Bosons in a Landau level at ν = 20 with V₀ repulsion: bounds in the thermodynamic limit

Bosons are restricted to a Landau level of the infinite plane, at filling ν = 20. Pairs of relative angular momentum m have the energy V₀ = 1, and the others none. The magnetic length is 1. Bound e, the least energy per particle of a translation-invariant state.

Bounds are rounded outwards (lower ones down, upper ones up). Gaps come from the printed numbers.

Uncorrelated bosons have e₀ = 2ν Σ V_m = 40. A condensate with one vortex per cell has e = ν Σ_G u(G) over the reciprocal lattice, with u = Σ V_m L_m(G²) exp(−G²/2) = exp(−G²/2). Averaged over translations, these bound e from above. Each u is taken at the unrounded G, and r collects the further shells and the rounding.
Triangular, G ≈ 0, 2.69, 4.67, 5.39: 20·[1 + 6·0.0266 + 6·1.88×10⁻⁵ + 6·4.99×10⁻⁷ + r] ≤ 23.192, with r ≈ −0.00012.
Square, G ≈ 0, 2.51, 3.54, 5.01: 20·[1 + 4·0.0432 + 4·0.00187 + 4·3.49×10⁻⁶ + r] ≤ 23.607, with r ≈ 5×10⁻⁵.

The pair projector on m has the Fourier transform 4π L_m(q²) exp(−q²/2), with Laguerre's L_m. A positive-definite interaction costs at least its Hartree energy less its self-energy, which for that projector is ν − (−1)^m per particle. Pairs with odd m don't occur, so their energies can be changed freely, and the others can be lowered. So use any pair energies w_m with w_m ≤ V_m for even m and P(x) = Σ w_m L_m(x) ≥ 0 for x = q² ≥ 0. Then e ≥ 19 Σ_even w_m + 21 Σ_odd w_m.
With w₀, …, w₃ = 1, 0.17, 0, −0.02, Σ w_m L_m(x) = 1.15 − 0.11 x − 0.06 x²/2! + 0.02 x³/3!. An exact root count shows P ≥ 0, with a local minimum of 0.044 at q ≈ 2.73. So e ≥ 19·1 + 21·0.15 ≥ 22.150.

The table gives the best such bound, with w_m to six places, as more m are used, so its rows are separate certificates that can beat the more coarsely rounded working above. It also describes the dual optimum (uncertified): the rings where P = 0, which carry all its structure factor, and its pairs per particle in each channel, which would be 40 without correlations.
m ≤ | e ≥ | gap | first rings, q | pairs, m = 0, 2, … | time
1 | 19.000 | 25% | – | 19.0 | 80 ms
3 | 22.295 | 5.3% | 2.71 | 22.3, 63.3 | 0.1 s
5 | 22.371 | 4.9% | 2.68, 4.50 | 22.4, 62.1, 0 | 0.2 s
7 | 22.371 | 4.9% | 2.68, 4.50 | 22.4, 62.1, 0, 73.4 | 0.1 s
9 | 22.377 | 4.8% | 2.68, 4.10 | 22.4, 62.0, 0, 81.3 | 0.2 s
13 | 22.381 | 4.8% | 2.67, 3.58, 4.75 | 22.4, 62.0, 0, 82.6 | 0.1 s
21 | 22.383 | 4.8% | 2.67, 3.40, 4.67 | 22.4, 62.0, 0, 82.9 | 0.3 s
33 | 22.383 | 4.8% | 2.67, 3.35, 4.61 | 22.4, 62.0, 0, 83.0 | 1 s
So 22.383 ≤ e ≤ 23.192, with the lower bound from the row m ≤ 21, whose own certificate isn't printed. Gaps are shares of e₀ − 23.192 = 16.808, and include the trial state's error.

Other fillings, with m ≤ 21:
ν | e ≥ | e ≤ | best state tried
2/3 | 0.000 | 0.774 | triangular
3/2 | 0.936 | 1.740 | triangular
3 | 2.672 | 3.479 | triangular
6 | 6.150 | 6.958 | triangular